5-state Potts model on the simple cubic lattice, with J₁, J₂, J₃ and J₄

The infinite simple cubic lattice consists of the integer points (x, y, z), with metric R² = x² + y² + z². Each site has one of 5 colours s, and H = Σ J δ(sᵢ, sⱼ), counting each pair once, with couplings labelled by symmetry class.

class | R² | example | pairs per site
1 | 1 | (0,0,0) to (1,0,0) | 3
2 | 2 | (0,0,0) to (1,1,0) | 6
3 | 3 | (0,0,0) to (1,1,1) | 4
4 | 4 | (0,0,0) to (2,0,0) | 3

Bound the ground-state energy per site, E₀, for (J₁, J₂, J₃, J₄) = (−8, 1, 1, 2), (−5, 2, 1, 1), (12, 7, 1, 1), (10, 3, 1, 1), (5, 3, 2, −2) and (3, 1, 1, −1).

With spatial averages P = ⟨δ(sᵢ, sⱼ)⟩, the energy per site is E = 3J₁P₁ + 6J₂P₂ + 4J₃P₃ + 3J₄P₄. An inequality that holds in every state of a small cluster can be averaged over all the cluster's symmetry images. That makes it a linear constraint on these moments in any configuration, periodic or not. Below, a, b, c, … are the values on a cluster's sites, in order, and brackets give the classes of their pairs. Each step adds a constraint that the last optimum violates, and minimizes E again. The steps were picked from a wider search, with the final certificate known.

For (−8, 1, 1, 2), E = −24P₁ + 6P₂ + 4P₃ + 6P₄. Term by term, E ≥ −24 at the moments (P₁, P₂, P₃, P₄) = (1, 0, 0, 0).
On the straight row a (0,0,0), b (1,0,0), c (2,0,0) [ab, bc in class 1; ac in 4], weights 1, −1, 1 give ⟨Σ N²⟩ = 3 − 4P₁ + 2P₄ ≥ 1, or L₁ = 1 − 2P₁ + P₄ ≥ 0. Here N is the total weight of the sites of one colour, and 5 integers with a given sum have the least Σ N² when as equal as possible. It was −1 at the last optimum; now linear programming gives E ≥ −18 at (1, 0, 0, 1).
On the right triangle a (0,0,0), b (1,0,0), c (0,1,0) [ab, ac in 1; bc in 2], weights −1, 1, 1 give ⟨Σ N²⟩ = 3 − 4P₁ + 2P₂ ≥ 1, or L₂ = 1 − 2P₁ + P₂ ≥ 0. It was −1; now E ≥ −12 at (1, 1, 0, 1).
On a (−1,0,0), b (0,0,0), c (1,0,0), d (0,1,1) [ab, bc in 1; bd in 2; ad, cd in 3; ac in 4], weights 1, −1, 1, 1 give ⟨Σ N²⟩ = 4 − 4P₁ − 2P₂ + 4P₃ + 2P₄ ≥ 1+1, or L₃ = 1 − 2P₁ − P₂ + 2P₃ + P₄ ≥ 0. It was −1, but (1/2, 0, 0, 0) still reaches −12.
On a (−1,0,0), b (0,0,0), c (1,0,0), d (0,1,0) [ab, bc, bd in 1; ad, cd in 2; ac in 4], weights 1, −1, 1, 1 give ⟨Σ N²⟩ = 4 − 6P₁ + 4P₂ + 2P₄ ≥ 1+1, or L₄ = 1 − 3P₁ + 2P₂ + P₄ ≥ 0. It was −1/2; now E ≥ −34/3 at (2/3, 1/3, 1/6, 1/3).
On the centred square a (0,−1,0), b (−1,0,0), c (0,0,0), d (1,0,0), e (0,1,0) [ac, bc, cd, ce in 1; ab, ad, be, de in 2; ae, bd in 4], weights 1, 1, −2, 1, 1 give ⟨Σ N²⟩ = 8 − 16P₁ + 8P₂ + 4P₄ ≥ 1+1, or L₅ = 3 − 8P₁ + 4P₂ + 2P₄ ≥ 0. It was −1/3; now E ≥ −11 at (3/4, 1/2, 1/4, 1/2).
On a (1,0,−1), b (0,−1,0), c (0,0,0), d (1,0,0), e (0,1,0), f (1,0,1) [ad, bc, cd, ce, df in 1; ac, bd, cf, de in 2; ab, ae, bf, ef in 3; af, be in 4], weights 1, 1, −1, −1, 1, 1 give ⟨Σ N²⟩ = 6 − 6P₁ − 8P₂ + 8P₃ + 4P₄ ≥ 1+1, or L₆ = 2 − 3P₁ − 4P₂ + 4P₃ + 2P₄ ≥ 0. It was −1/4; now E ≥ −43/4 at (3/4, 1/2, 5/16, 1/2).
On a (0,−1,0), b (−1,0,0), c (0,0,0), d (1,0,0), e (0,1,0), f (0,0,1) [ac, bc, cd, ce, cf in 1; ab, ad, af, be, bf, de, df, ef in 2; ae, bd in 4], weights 1, 1, −3, 1, 1, 1 give ⟨Σ N²⟩ = 14 − 30P₁ + 16P₂ + 4P₄ ≥ 1+1, or L₇ = 6 − 15P₁ + 8P₂ + 2P₄ ≥ 0. It was −1/4; now E ≥ −21/2 at (2/3, 5/12, 1/4, 1/3).
The certificate is E + 21/2 = L₁ + (1/2)L₅ + L₆ + L₇, in which no term is negative. From above, a search of periodic cells suggests colour 1 where 3y + 2z ≡ 0, 1, 3, 10 mod 12; colour 2 for 2, 4, 5, 7; otherwise colour 3 (12-site cell). Per cell 24 of 36, 30 of 72, 12 of 48 and 12 of 36 pairs are alike, which matches the optimum, so E₀ = −21/2.
Relative to the ordering energy (a uniformly random configuration’s energy minus this one’s), −8/5 + 21/2 = 89/10, the gap went 152%, 84%, 17%, 17%, 9.4%, 5.6%, 2.8%, 0, and dropping one constraint reopens it to 5.6% (L₁), 0.80% (L₅), 3.4% (L₆) or 2.8% (L₇). For general couplings the multipliers are −2J₁ − 7J₂ − 6J₃ − J₄ on L₁, (4J₁ + 11J₂ + 6J₃ + 8J₄)/2 on L₅, J₃ on L₆ and −J₁ − 2J₂ − J₃ − 2J₄ on L₇. Varying J₄ alone, the proof holds for 15/8 ≤ J₄ ≤ 5/2.

For (−5, 2, 1, 1), E = −15P₁ + 12P₂ + 4P₃ + 3P₄. With L₁ to L₇, E ≥ −17/3 at (4/9, 0, 0, 1/3).
On the tetrahedron a (0,0,0), b (1,0,0), c (0,1,0), d (0,0,1) [ab, ac, ad in 1; bc, bd, cd in 2], weights −1, 1, 1, 1 give ⟨Σ N²⟩ = 4 − 6P₁ + 6P₂ ≥ 1+1, or L₈ = 1 − 3P₁ + 3P₂ ≥ 0. It was −1/3; now E ≥ −5 at (1/2, 1/6, 0, 1/6).
On the sites of L₇, weights 1, 1, −2, 1, 1, 1 give ⟨Σ N²⟩ = 9 − 20P₁ + 16P₂ + 4P₄ ≥ 1+1+1, or L₉ = 3 − 10P₁ + 8P₂ + 2P₄ ≥ 0. It was −1/3; now E ≥ −9/2 at (7/12, 1/4, 0, 5/12).
The certificate is E + 9/2 = (3/2)L₉ + 4P₃. Take colour 1 at (0,0,0), (0,0,1); colour 2 at (0,1,0), (0,1,1); colour 3 at (0,0,2), (0,1,2); otherwise colour 4, with periods (1,0,0), (0,2,2), (0,2,−2) (8-site cell). Per cell 12 of 24, 8 of 48, 0 of 32 and 8 of 24 pairs are alike, and the moments are (1/2, 1/6, 0, 1/3), so E₀ = −9/2.
Relative to the ordering energy, 4/5 + 9/2 = 53/10, the gap went 22%, 9.4%, 0, and dropping one constraint reopens it to 9.4% (L₉). The simpler choice of colour 1 where 2y − z ≡ 0 mod 5; colour 2 for 4; colour 3 for 2; colour 4 for 1; otherwise colour 5 (5-site cell) has moments (1/3, 0, 0, 1/3), so the certificate's nonzero term is L₉ = 1/3, and it lies (3/2)·(1/3) = 1/2 above the lower bound.

For (12, 7, 1, 1), E = 36P₁ + 42P₂ + 4P₃ + 3P₄. With L₁ to L₉, E ≥ 0 at (0, 0, 0, 0).
On a (0,0,0), b (1,0,0), c (0,1,0), d (1,1,0), e (0,0,1), f (1,0,1) [ab, ac, ae, bd, bf, cd, ef in 1; ad, af, bc, be, ce, df in 2; cf, de in 3], unit weights give ⟨Σ N²⟩ = 6 + 14P₁ + 12P₂ + 4P₃ ≥ 4+1+1+1+1, or L₁₀ = −1 + 7P₁ + 6P₂ + 2P₃ ≥ 0. It was −1; now E ≥ 2 at (0, 0, 1/2, 0).
On the sites of L₇, unit weights give ⟨Σ N²⟩ = 6 + 10P₁ + 16P₂ + 4P₄ ≥ 4+1+1+1+1, or L₁₁ = −1 + 5P₁ + 8P₂ + 2P₄ ≥ 0. It was −1; now E ≥ 7/2 at (0, 0, 1/2, 1/2).
On a (0,0,0), b (1,0,0), c (0,1,0), d (1,1,0), e (0,0,1), f (1,0,1), g (0,1,1) [ab, ac, ae, bd, bf, cd, cg, ef, eg in 1; ad, af, ag, bc, be, ce, df, dg, fg in 2; bg, cf, de in 3], unit weights give ⟨Σ N²⟩ = 7 + 18P₁ + 18P₂ + 6P₃ ≥ 4+4+1+1+1, or L₁₂ = −2 + 9P₁ + 9P₂ + 3P₃ ≥ 0. It was −1/2; now E ≥ 25/6 at (0, 0, 2/3, 1/2).
On the centred octahedron a (0,0,−1), b (0,−1,0), c (−1,0,0), d (0,0,0), e (1,0,0), f (0,1,0), g (0,0,1) [ad, bd, cd, de, df, dg in 1; ab, ac, ae, af, bc, be, bg, cf, cg, ef, eg, fg in 2; ag, bf, ce in 4], unit weights give ⟨Σ N²⟩ = 7 + 12P₁ + 24P₂ + 6P₄ ≥ 4+4+1+1+1, or L₁₃ = −2 + 6P₁ + 12P₂ + 3P₄ ≥ 0. It was −1/2; now E ≥ 14/3 at (0, 0, 2/3, 2/3).
On the cube a (0,0,0), b (1,0,0), c (0,1,0), d (1,1,0), e (0,0,1), f (1,0,1), g (0,1,1), k (1,1,1) [ab, ac, ae, bd, bf, cd, cg, dk, ef, eg, fk, gk in 1; ad, af, ag, bc, be, bk, ce, ck, df, dg, ek, fg in 2; ak, bg, cf, de in 3], unit weights give ⟨Σ N²⟩ = 8 + 24P₁ + 24P₂ + 8P₃ ≥ 4+4+4+1+1, or L₁₄ = −3 + 12P₁ + 12P₂ + 4P₃ ≥ 0. It was −1/3; now E ≥ 5 at (0, 0, 3/4, 2/3).
The certificate is E − 5 = L₁₃ + L₁₄ + 18P₁ + 18P₂. Take colour 1 at (0,0,0), (3,0,0); colour 2 at (1,0,0), (0,0,2); colour 3 at (2,0,0), (0,1,1); colour 4 at (0,1,0), (2,1,0), (0,1,2); otherwise colour 5, with periods (1,1,1), (1,−1,1), (−3,1,3) (12-site cell). Per cell 0 of 36, 0 of 72, 36 of 48 and 24 of 36 pairs are alike, which matches the optimum, so E₀ = 5.
Relative to the ordering energy, 17 − 5 = 12, the gap went 42%, 25%, 13%, 6.9%, 2.8%, 0, and dropping one constraint reopens it to 4.2% (L₁₃) or 2.8% (L₁₄). For general couplings the multipliers are J₄ on L₁₃, J₃ on L₁₄, 3J₁ − 12J₃ − 6J₄ on P₁ and 6J₂ − 12J₃ − 12J₄ on P₂. Varying J₂ alone, the proof holds for J₂ ≥ 4. Below 4 the structure is beaten by colour 1 where x + 2y − z ≡ 0 mod 5; colour 2 for 4; colour 3 for 3; colour 4 for 2; otherwise colour 5 (5-site cell), with moments (0, 1/6, 1/4, 0).

For (10, 3, 1, 1), E = 30P₁ + 18P₂ + 4P₃ + 3P₄. With L₁ to L₁₄, E ≥ 4 at (0, 1/6, 1/4, 0).
The certificate is E − 4 = (1/2)L₁₃ + L₁₄ + 15P₁ + (3/2)P₄. Take colour 1 where x + 2y − z ≡ 0 mod 5; colour 2 for 4; colour 3 for 3; colour 4 for 2; otherwise colour 5 (5-site cell). Per cell 0 of 15, 5 of 30, 5 of 20 and 0 of 15 pairs are alike, which matches the optimum, so E₀ = 4.
Relative to the ordering energy, 11 − 4 = 7, dropping one constraint reopens the gap to 3.6% (L₁₃) or 4.8% (L₁₄). As P₃ = 1/4 − (1/4)L₁₃ + (1/4)L₁₄ − (3/2)P₁ + (3/4)P₄, any configuration within ε of E₀ has 1/4 − (1/2)ε ≤ P₃ ≤ 1/4 + (1/2)ε.

For (5, 3, 2, −2), E = 15P₁ + 18P₂ + 8P₃ − 6P₄. With L₁ to L₁₄, E ≥ −9/4 at (1/4, 0, 0, 1).
The certificate is E + 9/4 = (5/4)L₁₄ + 3P₂ + 3P₃ + 6(1 − P₄). Take colour 1 at (0,0,0); colour 2 at (0,0,1); colour 3 at (1,0,0), (1,0,1); colour 4 at (0,1,0), (1,1,0); otherwise colour 5, with periods (2,0,0), (0,2,0), (0,0,2) (8-site cell). Per cell 6 of 24, 0 of 48, 0 of 32 and 24 of 24 pairs are alike, which matches the optimum, so E₀ = −9/4.
Relative to the ordering energy, 7 + 9/4 = 37/4, dropping one constraint reopens the gap to 4.5% (L₁₄). The simpler choice of colour 1 at (0,0,0); colour 2 at (0,0,1); colour 3 at (0,1,0); otherwise colour 4, with periods (1,0,0), (0,2,0), (0,0,2) (4-site cell) has moments (1/3, 0, 0, 1), so the certificate's nonzero term is L₁₄ = 1, and it lies (5/4)·1 = 5/4 above the lower bound.

For (3, 1, 1, −1), E = 9P₁ + 6P₂ + 4P₃ − 3P₄. With L₁ to L₁₄, E ≥ −3/2 at (0, 1/4, 0, 1).
The certificate is E + 3/2 = (1/2)L₁₄ + 3P₁ + 2P₃ + 3(1 − P₄). Take colour 1 at (0,0,0); colour 2 at (1,0,1); colour 3 at (0,1,0), (1,1,1); colour 4 at (1,0,0), (0,0,1); otherwise colour 5, with periods (2,0,0), (0,2,0), (0,0,2) (8-site cell). Per cell 0 of 24, 12 of 48, 0 of 32 and 24 of 24 pairs are alike, which matches the optimum, so E₀ = −3/2.
Relative to the ordering energy, 16/5 + 3/2 = 47/10, dropping one constraint reopens the gap to 3.5% (L₁₄). As P₂ = 1/4 + (1/12)L₁₄ − P₁ − (1/3)P₃, any configuration within ε of E₀ has 1/4 − (1/3)ε ≤ P₂ ≤ 1/4 + (1/6)ε.

The searches whose results were kept took 0.7 s.